How few T2′ squares a good lower bound needs

Example 1: the azide ion, in 6-31G

The azide ion (N₃⁻, SMILES [N-]=[N+]=[N-], with its heavy atoms numbered from the left). Its nuclei are fixed at these points, in Å:
N1 0 0 1.159
N2 0 0 0
N3 0 0 −1.159
We keep 16 electrons in 24 localized RHF/6-31G orbitals, and freeze 6 core electrons. Filled in Hartree–Fock: 1 = sp(N1), 2 = σ(N1–N2), 3 = πx(N1–N2), 4 = πy(N1–N2), 5 = σ(N2–N3), 6 = πx(N2–N3), 7 = πy(N2–N3), 8 = sp(N3). Empty: 9 = σ*(N1–N2), 10 = πx*(N1–N2–N3), 11 = πy*(N1–N2–N3), 12 = σ*(N2–N3). Outer (empty, and beyond the valence shells): 13–16 = s, px, py, pz on N1; 17–20 = s, px, py, pz on N2; 21–24 = s, px, py, pz on N3.

H is the Hamiltonian in these orbitals, defined by its integrals rounded to doubles, and E₀ is its lowest singlet energy, in this finite basis and not the continuum. Energies are in millihartree, measured from the Hartree–Fock energy, rounded to −163.15561 hartree. Hartree–Fock means the solution that our iterations reach, which need not be the lowest. Bounds are proved, rounding errors included, and other numbers are only computed. The bounds are rounded outwards, and the windows between them come from the printed numbers, as do percentages. A solve can stop short of its optimum, usually by under 0.1 millihartree, so two solves of the same program can differ slightly.

A lower bound L comes from a semidefinite program that writes H − L as a sum of squares, plus terms that vanish at this electron number and spin. The P, Q and G conditions supply the squares O†O in which O is a sum of terms a_p a_q (P), of terms a†_p a†_q (Q), or of terms a†_p a_q and a constant (G). The T2′ condition supplies (C + u)†(C + u) + (C + v)(C + v)†, whose three-body parts cancel. Here C is a sum of cubic terms a†_p a_q a_r, and u and v are sums of single annihilators. We use the doublet part of T2′, in which C has spin ½ and is a sum of terms E_pq a_r, where E_pq = a†_p↑ a_q↑ + a†_p↓ a_q↓. The dual program minimizes the energy over one- and two-electron density matrices that give the vanishing terms a zero mean and no allowed square a negative one. No real state need have these relaxed density matrices. A square's mean is a quadratic form in its coefficients, so each condition says that this form's matrix has no negative eigenvalue. To write it, we normal-order the terms with respect to Hartree–Fock, and count distinct products of spin-orbital operators as orthonormal.

An upper bound comes from a trial state, for which we try two or more choices of orbitals and starting point, suggested by a rough solve with T2′, and keep the most promising. Apart from the bound, we compute the state's second-order perturbation correction, from a random sample of its terms if there are too many to sum.

A selected-CI trial state of about 1 million determinants in localized orbitals gives E₀ ≤ −370.9, and second-order perturbation theory would lower its energy by 2.6. P, Q and G give E₀ ≥ −472.6, so the window between the bounds is 101.7 wide.

With T2′ in full, E₀ ≥ −377.4, a window of 6.5. The certificate isn't unique, since a conserved quantity such as N̂ times an annihilator can be moved between C and u and v. We move all of those out of C, which makes its coefficients traceless. We count a doublet of squares as one, and call the sum of its squared coefficients its weight. The certificate then has 25 orthogonal T2′ squares that weigh over 1 millihartree, and their weights are 3300, 2900, 2600, 2600, 2000, 2000, 2000, 1800, 1800, 1700, 1700, 1600, 1500, 1200, 1100, 1000, 650, 620, 600, 600, 450, 450, 310, 310 and 1.1. That count can be set by how many squares our solver starts with (one for each orbital and four more), and need not be what the optimum requires.

A solver that stores the squares themselves pays for each one, so we now limit their number, and leave P, Q and G unlimited. The problem is no longer convex, so these bounds are proved but may not be the best at each rank. Each new square starts from a lowest eigenvector of the whole T2′ matrix at the present relaxed density matrices, and then all the squares are optimized again. We try the ranks 1 to 6, 8, 10 and 13, and stop early if we have 98.5% of the gain of T2′ in full. Eigenvalues are in thousandths. We rotate the squares among themselves so that their u and v are concentrated on few orbitals, and show their largest coefficients, in √hartree, for annihilators of spin up and with the doublet's whole weight. We show them up to rank 6, and at the last rank. E(p,q) is E_pq.

Rank 1. The lowest eigenvalues beforehand are −38.0, −38.0, −33.0, −31.8 and −31.8.
Square 1 weighs 7400: v = −0.05 a1 − 0.04 a8 + 0.03 a7 + …, u = 0.15 a12 − 0.13 a9 + …, C = 0.49 E(8,8) a8 + 0.47 E(1,1) a1 + 0.31 E(2,2) a9 + …
This gives E₀ ≥ −444.9, a window of 74.0, and gains 27.7.

Rank 2. The lowest eigenvalues beforehand are −28.8, −27.9, −24.1, −23.6 and −21.6.
Square 1 weighs 6900: v = −0.06 a4 + 0.05 a7 + …, u = 0.13 a12 + 0.08 a11 − 0.05 a9 + …, C = 0.46 E(8,8) a8 + 0.41 E(1,1) a1 + 0.30 E(21,8) a21 + …
Square 2 weighs 3800 and is led by σ(N1–N2): v = 1.06 a2 + …, u = −0.48 a9 + 0.32 a12 + …, C = −0.17 E(9,2) a16 − 0.15 E(21,8) a24 − 0.13 E(12,12) a12 + …
This gives E₀ ≥ −430.0, a window of 59.1, and gains 14.9.

Rank 3. The lowest eigenvalues beforehand are −23.5, −19.7, −19.3, −17.4 and −17.4.
Square 1 weighs 6800: v = −0.07 a4 + 0.04 a7 + …, u = 0.13 a12 + 0.06 a11 − 0.05 a9 + …, C = 0.43 E(8,8) a8 + 0.35 E(1,1) a1 + 0.29 E(13,1) a13 + …
Square 2 weighs 3800 and is led by σ(N1–N2): v = 1.15 a2 + …, u = −0.58 a9 + 0.26 a12 + …, C = −0.17 E(9,2) a16 − 0.14 E(21,8) a24 − 0.10 E(12,12) a12 + …
Square 3 weighs 2200: v = 0.46 a3 + 0.36 a6 + …, u = 0.45 a10 + …, C = 0.17 E(22,8) a21 + 0.15 E(14,1) a13 + 0.14 E(22,6) a22 + …
This gives E₀ ≥ −421.1, a window of 50.2, and gains 8.9.

Rank 4. The lowest eigenvalues beforehand are −16.8, −16.4, −14.0, −13.3 and −11.7.
Square 1 weighs 6100: v = 0.08 a7 − 0.05 a4 − 0.04 a8 + …, u = 0.07 a11 − 0.04 a9 + …, C = 0.43 E(8,8) a8 + 0.31 E(24,24) a8 + 0.27 E(13,1) a13 + …
Square 2 weighs 3700 and is led by σ(N1–N2): v = 1.25 a2 + …, u = −0.96 a9 − 0.78 a12 + …, C = −0.06 E(1,1) a9 − 0.06 E(9,9) a2 + 0.06 E(13,1) a16 + …
Square 3 weighs 3200 and is led by σ(N2–N3): v = 1.05 a5 + …, u = −0.66 a12 + 0.38 a9 + …, C = 0.14 E(21,8) a24 + 0.11 E(21,8) a21 − 0.11 E(1,1) a1 + …
Square 4 weighs 2600: v = −0.41 a7 − 0.40 a4 + 0.22 a3 + …, u = 0.42 a10 + 0.24 a12 + …, C = 0.16 E(14,1) a13 + 0.13 E(22,8) a21 + 0.12 E(13,3) a13 + …
This gives E₀ ≥ −408.4, a window of 37.5, and gains 12.7.

Rank 5. The lowest eigenvalues beforehand are −14.3, −13.2, −12.2, −10.6 and −10.3.
Square 1 weighs 5400: v = 0.07 a7 − 0.06 a8 − 0.05 a4 + …, u = 0.04 a11 − 0.04 a9 + …, C = 0.42 E(8,8) a8 + 0.35 E(24,24) a8 − 0.25 E(21,24) a8 + …
Square 2 weighs 3800 and is led by σ(N1–N2): v = 1.23 a2 + …, u = −1.04 a9 − 0.70 a12 + …, C = −0.07 E(9,9) a2 + 0.06 E(9,1) a16 − 0.06 E(1,1) a16 + …
Square 3 weighs 3200 and is led by σ(N2–N3): v = 1.19 a5 + …, u = −0.79 a12 + 0.26 a9 + …, C = 0.12 E(21,8) a21 + 0.12 E(21,8) a24 − 0.08 E(8,8) a8 + …
Square 4 weighs 2300 and is led by πy(N2–N3): v = 0.49 a7 + 0.49 a4 + …, u = −0.47 a10 − 0.22 a12 + 0.20 a9 + …, C = −0.16 E(14,1) a13 − 0.14 E(22,8) a21 − 0.11 E(13,3) a13 + …
Square 5 weighs 2200 and is led by πx(N2–N3): v = 0.50 a6 + 0.47 a3 + …, u = 0.48 a11 − 0.17 a12 − 0.10 a23 + …, C = 0.18 E(23,8) a21 + 0.15 E(15,1) a13 + 0.11 E(21,7) a21 + …
This gives E₀ ≥ −401.6, a window of 30.7, and gains 6.8.

Rank 6. The lowest eigenvalues beforehand are −8.3, −7.3, −7.2, −6.9 and −6.3.
Square 1 weighs 4700: v = 0.11 a7 − 0.09 a4 − 0.08 a8 + …, u = 0.13 a11 + 0.05 a23 + …, C = 0.43 E(8,8) a8 + 0.36 E(24,24) a8 + 0.29 E(13,1) a13 + …
Square 2 weighs 3900 and is led by σ(N1–N2): v = 1.26 a2 + 0.28 a1 + …, u = −1.05 a9 − 0.65 a12 − 0.29 a16 + …, C = −0.07 E(9,9) a2 − 0.06 E(1,1) a9 + 0.06 E(1,1) a1 + …
Square 3 weighs 3200 and is led by σ(N2–N3): v = 1.25 a5 + …, u = −0.83 a12 + …, C = 0.09 E(21,8) a21 + 0.09 E(21,8) a24 − 0.09 E(8,8) a8 + …
Square 4 weighs 2900 and is led by sp(N1): v = 0.65 a1 + …, u = −0.20 a9 + 0.16 a10 + 0.15 a16 + …, C = −0.25 E(13,1) a16 − 0.22 E(13,16) a1 + 0.19 E(15,4) a13 + …
Square 5 weighs 2100 and is led by πy(N2–N3): v = 0.54 a7 + 0.53 a4 + …, u = −0.42 a10 − 0.14 a12 + 0.12 a16 + …, C = −0.13 E(22,8) a21 − 0.10 E(14,1) a13 − 0.09 E(14,3) a14 + …
Square 6 weighs 2000 and is led by πx(N2–N3): v = 0.54 a6 + 0.52 a3 + …, u = 0.41 a11 − 0.18 a23 − 0.16 a12 + …, C = 0.16 E(23,8) a21 + 0.10 E(21,7) a21 + 0.09 E(15,1) a13 + …
This gives E₀ ≥ −397.6, a window of 26.7, and gains 4.0.

Rank 8. The lowest eigenvalues beforehand are −8.5, −7.5, −6.2, −5.9 and −5.2.
This gives E₀ ≥ −387.2, a window of 16.3, and gains 10.4.

Rank 10. The lowest eigenvalues beforehand are −3.5, −3.1, −2.5, −2.5 and −2.0.
This gives E₀ ≥ −383.6, a window of 12.7, and gains 3.6.

Rank 13. The lowest eigenvalues beforehand are −2.6, −2.4, −2.1, −2.1 and −1.6.
Square 1 weighs 3900 and is led by σ(N2–N3): v = 1.40 a5 + …, u = −0.86 a20 + 0.70 a17 + 0.49 a24 + 0.29 a9 + …, C = −0.07 E(5,5) a5 − 0.07 E(12,12) a5 − 0.06 E(5,12) a12 + …
Square 2 weighs 3800 and is led by σ(N1–N2): v = 1.40 a2 + …, u = 0.82 a20 + 0.64 a17 − 0.44 a16 + 0.35 a13 + …, C = −0.07 E(9,9) a2 − 0.07 E(2,2) a2 − 0.06 E(2,9) a9 + …
Square 3 weighs 2800 and is led by outer s(N3): v = 0.90 a8 + …, u = 1.13 a21 − 0.37 a24 + …, C = 0.16 E(21,24) a8 − 0.14 E(8,8) a8 − 0.11 E(24,24) a8 + …
Square 4 weighs 2700 and is led by outer s(N1): v = 0.91 a1 + …, u = 1.02 a13 + 0.46 a16 − 0.21 a17 + …, C = −0.14 E(13,16) a1 − 0.14 E(1,1) a1 − 0.11 E(16,16) a1 + …
Square 5 weighs 2400 and is led by outer py(N2): v = 0.65 a7 + 0.62 a4 + …, u = 1.12 a19 + …, C = 0.07 E(19,19) a11 + 0.06 E(11,11) a11 − 0.05 E(8,8) a11 + …
Square 6 weighs 2400 and is led by outer px(N2): v = 0.64 a6 + 0.62 a3 + …, u = 1.12 a18 + …, C = 0.07 E(18,18) a10 + 0.06 E(10,10) a10 + 0.05 E(8,8) a3 + …
Square 7 weighs 1900 and is led by σ*(N1–N2): u = 1.04 a9 + 0.49 a16 + 0.27 a12 + 0.22 a17 + …, C = −0.08 E(16,16) a1 − 0.08 E(1,1) a1 + 0.07 E(9,9) a9 + …
Square 8 weighs 1900 and is led by σ*(N2–N3): u = 1.04 a12 + 0.50 a24 + 0.27 a9 − 0.22 a17 + …, C = 0.07 E(21,8) a24 + 0.07 E(21,8) a20 + 0.07 E(24,24) a8 + …
Square 9 weighs 1800 and is led by outer py(N1): v = 0.42 a4 + …, u = 1.05 a15 + …, C = 0.09 E(13,1) a16 + 0.09 E(13,1) a20 − 0.08 E(13,1) a13 + …
Square 10 weighs 1800 and is led by outer px(N3): v = 0.39 a6 + …, u = 1.10 a22 + …, C = −0.08 E(22,22) a6 − 0.07 E(21,8) a20 − 0.07 E(21,8) a24 + …
Square 11 weighs 1700 and is led by outer px(N1): v = 0.43 a3 + …, u = 1.06 a14 + …, C = −0.07 E(14,14) a10 − 0.07 E(14,14) a3 − 0.07 E(1,1) a10 + …
Square 12 weighs 1700 and is led by outer py(N3): v = 0.37 a7 + …, u = 1.10 a23 + …, C = −0.07 E(23,23) a7 − 0.06 E(23,23) a11 − 0.05 E(8,8) a7 + …
Square 13 weighs 1000: v = 0.31 a7 − 0.30 a4 − 0.28 a6 + 0.27 a3 + …, C = −0.10 E(8,8) a11 + 0.10 E(1,1) a11 − 0.09 E(23,23) a11 + …
This gives E₀ ≥ −380.3, a window of 9.4, and gains 3.3.

Of the 95.2 that T2′ can gain, rank 1 gets 29%, rank 5 gets 75% and rank 10 gets 93%.

Example 2: nitrous oxide with its N1–N2 bond stretched to 1.55 Å, in 6-31G

The definitions and methods carry over from above, with every symbol now referring to this example.

Nitrous oxide (N₂O, SMILES [N-]=[N+]=O, with its heavy atoms numbered from the left), with its N1–N2 bond stretched from 1.11 to 1.55 Å. Its nuclei are fixed at these points, in Å:
N1 0 0 1.475
N2 0 0 −0.075
O 0 0 −1.225
We keep 16 electrons in 24 localized RHF/6-31G orbitals, and freeze 6 core electrons. Filled in Hartree–Fock: 1 = s(N1), 2 = σ(N1–N2), 3 = πx(N1–N2), 4 = πy(N1–N2), 5 = σ(N2–O), 6 = πx(N2–O), 7 = πy(N2–O), 8 = sp(O). Empty: 9 = σ*(N1–N2), 10 = πx*(N1–N2–O), 11 = πy*(N1–N2–O), 12 = σ*(N2–O). Outer (empty, and beyond the valence shells): 13–16 = s, px, py, pz on N1; 17–20 = s, px, py, pz on N2; 21–24 = s, px, py, pz on O.

Energies are in millihartree, measured from the Hartree–Fock energy, rounded to −183.37134 hartree.

A selected-CI trial state of about 1 million determinants in localized orbitals gives E₀ ≤ −471.9, and second-order perturbation theory would lower its energy by 4.0. P, Q and G give E₀ ≥ −591.7, so the window between the bounds is 119.8 wide.

With T2′ in full, E₀ ≥ −484.7, a window of 12.8. The certificate then has 26 orthogonal T2′ squares that weigh over 1 millihartree, and their weights are 4300, 2900, 2500, 2500, 2300, 2300, 2200, 1900, 1900, 1800, 1700, 1700, 1600, 1100, 1000, 920, 670, 640, 640, 610, 610, 500, 430, 430, 6.0 and 3.3.

Rank 1. The lowest eigenvalues beforehand are −49.3, −47.2, −47.2, −39.8 and −39.8.
Square 1 weighs 3700 and is led by σ(N1–N2): v = 0.82 a2 + …, u = 0.70 a12 + 0.24 a9 + …, C = 0.31 E(8,8) a8 + 0.16 E(5,8) a8 + 0.16 E(5,12) a5 + …
This gives E₀ ≥ −564.3, a window of 92.4, and gains 27.4.

Rank 2. The lowest eigenvalues beforehand are −42.1, −42.1, −38.9, −38.9 and −33.1.
Square 1 weighs 7000: v = 0.05 a5 + 0.03 a12 + …, u = 0.07 a4 + 0.06 a11 + 0.03 a17 + …, C = 0.63 E(1,1) a1 − 0.51 E(8,8) a8 + 0.39 E(13,13) a1 + …
Square 2 weighs 3200 and is led by σ(N1–N2): v = 0.87 a2 + …, u = 0.74 a12 + 0.31 a9 + …, C = 0.13 E(5,5) a5 − 0.12 E(9,2) a17 − 0.10 E(5,5) a20 + …
This gives E₀ ≥ −543.4, a window of 71.5, and gains 20.9.

Rank 3. The lowest eigenvalues beforehand are −32.2, −29.6, −28.1, −23.6 and −23.2.
Square 1 weighs 6700: v = 0.07 a5 + 0.03 a12 − 0.03 a4 + …, u = 0.07 a11 + 0.07 a4 + …, C = 0.58 E(1,1) a1 − 0.46 E(8,8) a8 + 0.36 E(13,13) a1 + …
Square 2 weighs 4200: v = 0.31 a6 + 0.22 a3 − 0.10 a2 + …, u = 0.20 a10 + 0.17 a12 + …, C = −0.25 E(8,8) a8 + 0.20 E(23,7) a24 + 0.19 E(21,24) a8 + …
Square 3 weighs 2800 and is led by σ(N1–N2): v = 0.87 a2 + …, u = 0.75 a12 + 0.32 a9 + …, C = −0.10 E(9,2) a17 + 0.10 E(5,5) a5 − 0.09 E(5,5) a20 + …
This gives E₀ ≥ −533.5, a window of 61.6, and gains 9.9.

Rank 4. The lowest eigenvalues beforehand are −24.5, −19.2, −18.1, −16.7 and −15.4.
Square 1 weighs 6700: v = 0.07 a5 − 0.04 a4 − 0.03 a3 + …, u = 0.07 a11 + 0.06 a4 + …, C = 0.56 E(1,1) a1 − 0.46 E(8,8) a8 + 0.36 E(13,13) a1 + …
Square 2 weighs 4000: v = 0.35 a6 + 0.21 a3 + 0.10 a5 + …, u = 0.24 a10 − 0.10 a11 + …, C = −0.25 E(8,8) a8 + 0.19 E(1,3) a1 + 0.17 E(22,6) a24 + …
Square 3 weighs 2600 and is led by σ(N1–N2): v = 0.90 a2 + …, u = 0.40 a9 + 0.23 a12 + 0.18 a13 + …, C = −0.09 E(13,1) a16 − 0.09 E(16,1) a16 + 0.08 E(20,12) a12 + …
Square 4 weighs 2400 and is led by σ*(N2–O): v = 0.47 a7 + 0.25 a4 + …, u = 0.83 a12 − 0.17 a21 + …, C = −0.11 E(24,8) a21 − 0.10 E(12,5) a24 − 0.09 E(12,5) a21 + …
This gives E₀ ≥ −525.1, a window of 53.2, and gains 8.4.

Rank 5. The lowest eigenvalues beforehand are −15.8, −14.8, −14.1, −11.8 and −11.1.
Square 1 weighs 5400: v = −0.05 a3 − 0.05 a4 + …, u = 0.09 a11 + 0.07 a4 − 0.05 a15 + …, C = 0.54 E(1,1) a1 − 0.45 E(8,8) a8 + 0.38 E(13,13) a1 + …
Square 2 weighs 4100: v = 0.44 a6 + 0.25 a3 − 0.13 a7 + …, u = 0.24 a10 + …, C = 0.21 E(23,7) a21 + 0.21 E(22,6) a21 + 0.19 E(21,8) a24 + …
Square 3 weighs 3100 and is led by σ(N2–O): v = 1.22 a5 + …, u = −0.53 a15 − 0.48 a19 − 0.26 a14 − 0.26 a18 + …, C = −0.12 E(24,8) a21 − 0.09 E(24,6) a22 − 0.09 E(24,7) a23 + …
Square 4 weighs 2600 and is led by σ(N1–N2): v = 0.95 a2 + …, u = 0.34 a9 + 0.20 a13 + …, C = −0.17 E(13,1) a16 − 0.13 E(13,1) a20 − 0.11 E(16,1) a16 + …
Square 5 weighs 2400 and is led by σ*(N2–O): v = 0.53 a7 + 0.27 a4 + …, u = 0.92 a12 + 0.19 a9 + …, C = 0.08 E(5,5) a12 − 0.08 E(8,8) a11 − 0.07 E(24,24) a21 + …
This gives E₀ ≥ −516.3, a window of 44.4, and gains 8.8.

Rank 6. The lowest eigenvalues beforehand are −14.1, −12.8, −12.5, −11.0 and −10.4.
Square 1 weighs 5400: v = −0.06 a10 + …, u = 0.22 a10 − 0.09 a14 − 0.05 a11 + …, C = −0.37 E(8,8) a8 + 0.27 E(1,3) a1 + 0.26 E(14,1) a13 + …
Square 2 weighs 4600: v = 0.14 a4 − 0.05 a8 + …, u = −0.06 a4 + 0.06 a9 − 0.06 a17 + …, C = −0.49 E(1,1) a1 + 0.35 E(8,8) a8 − 0.34 E(13,13) a1 + …
Square 3 weighs 3300 and is led by σ(N2–O): v = 1.22 a5 + …, u = −0.70 a19 + 0.45 a12 + 0.33 a17 − 0.29 a15 + …, C = −0.11 E(24,8) a21 − 0.08 E(24,6) a22 − 0.08 E(24,7) a23 + …
Square 4 weighs 2600 and is led by σ(N1–N2): v = 0.97 a2 + …, u = 0.26 a9 + 0.22 a17 + 0.21 a13 + …, C = −0.17 E(13,1) a16 − 0.13 E(13,1) a20 − 0.11 E(16,1) a16 + …
Square 5 weighs 2500 and is led by σ*(N2–O): v = 0.60 a7 + 0.30 a4 + …, u = 0.83 a12 + 0.47 a19 − 0.29 a17 + …, C = −0.08 E(8,8) a11 − 0.08 E(23,8) a21 − 0.07 E(24,24) a21 + …
Square 6 weighs 2100 and is led by outer px(N2): v = 0.62 a6 + 0.33 a3 + …, u = 0.95 a18 + 0.25 a14 − 0.20 a19 + …, C = −0.09 E(22,8) a21 + 0.07 E(18,18) a10 − 0.07 E(8,8) a10 + …
This gives E₀ ≥ −510.5, a window of 38.6, and gains 5.8.

Rank 8. The lowest eigenvalues beforehand are −11.3, −10.1, −9.8, −9.6 and −8.0.
This gives E₀ ≥ −502.8, a window of 30.9, and gains 7.7.

Rank 10. The lowest eigenvalues beforehand are −6.4, −6.0, −5.2, −3.8 and −3.7.
This gives E₀ ≥ −495.8, a window of 23.9, and gains 7.0.

Rank 13. The lowest eigenvalues beforehand are −4.4, −4.2, −3.0, −2.7 and −2.4.
Square 1 weighs 5200 and is led by outer s(O): v = 1.10 a5 + 0.89 a8 + …, u = 1.60 a21 + 0.43 a24 + …, C = −0.10 E(24,24) a8 − 0.08 E(8,8) a8 − 0.07 E(21,21) a8 + …
Square 2 weighs 3100 and is led by outer s(N2): v = 0.75 a5 + 0.59 a2 − 0.48 a8 + …, u = 1.18 a17 + …, C = 0.07 E(13,1) a20 + 0.05 E(24,8) a24 − 0.05 E(2,2) a2 + …
Square 3 weighs 3100 and is led by outer s(N1): v = 0.89 a1 + 0.37 a2 + …, u = 1.20 a13 + 0.42 a20 + …, C = −0.10 E(13,13) a1 + 0.09 E(20,16) a1 − 0.09 E(14,14) a1 + …
Square 4 weighs 2600 and is led by outer pz(N1): v = −0.81 a2 + 0.26 a5 + …, u = 0.89 a16 − 0.37 a20 + 0.18 a9 + …, C = 0.13 E(1,1) a9 + 0.11 E(13,13) a9 + 0.10 E(15,15) a9 + …
Square 5 weighs 2400 and is led by outer py(N2): v = 0.68 a7 + 0.35 a4 + …, u = 1.15 a19 + …, C = 0.08 E(19,19) a11 + 0.08 E(2,2) a11 − 0.08 E(8,8) a11 + …
Square 6 weighs 2400 and is led by outer px(N2): v = 0.69 a6 + 0.34 a3 + …, u = 1.16 a18 + …, C = 0.08 E(18,18) a10 + 0.08 E(2,2) a10 − 0.08 E(8,8) a10 + …
Square 7 weighs 2300 and is led by outer py(O): v = 0.33 a7 + …, u = 1.31 a23 + …, C = −0.06 E(23,23) a7 − 0.06 E(8,8) a7 − 0.05 E(7,11) a7 + …
Square 8 weighs 2200 and is led by outer px(O): v = 0.33 a6 + …, u = 1.34 a22 + …, C = −0.07 E(22,22) a6 − 0.06 E(8,8) a6 − 0.05 E(6,10) a6 + …
Square 9 weighs 2000 and is led by σ*(N2–O): u = 1.02 a12 + 0.31 a9 + 0.23 a20 + 0.22 a24 + …, C = 0.12 E(8,8) a8 − 0.10 E(12,24) a8 + 0.10 E(24,24) a8 + …
Square 10 weighs 1900 and is led by outer px(N1): u = 1.19 a14 + …, C = 0.09 E(13,1) a20 + 0.09 E(13,1) a16 − 0.09 E(20,1) a20 + …
Square 11 weighs 1700 and is led by outer py(N1): u = 1.20 a15 + …, C = −0.06 E(15,15) a11 − 0.05 E(15,15) a4 − 0.05 E(9,9) a11 + …
Square 12 weighs 1400 and is led by πy(N1–N2): v = 0.40 a4 − 0.17 a7 + …, C = −0.17 E(1,11) a1 − 0.17 E(1,1) a11 − 0.15 E(1,4) a1 + …
Square 13 weighs 1400 and is led by πx(N1–N2): v = 0.40 a3 − 0.17 a6 + …, C = −0.17 E(1,10) a1 − 0.16 E(1,1) a10 − 0.15 E(1,3) a1 + …
This gives E₀ ≥ −490.2, a window of 18.3, and gains 5.6.

Of the 107.0 that T2′ can gain, rank 1 gets 26%, rank 5 gets 70% and rank 13 gets 95%.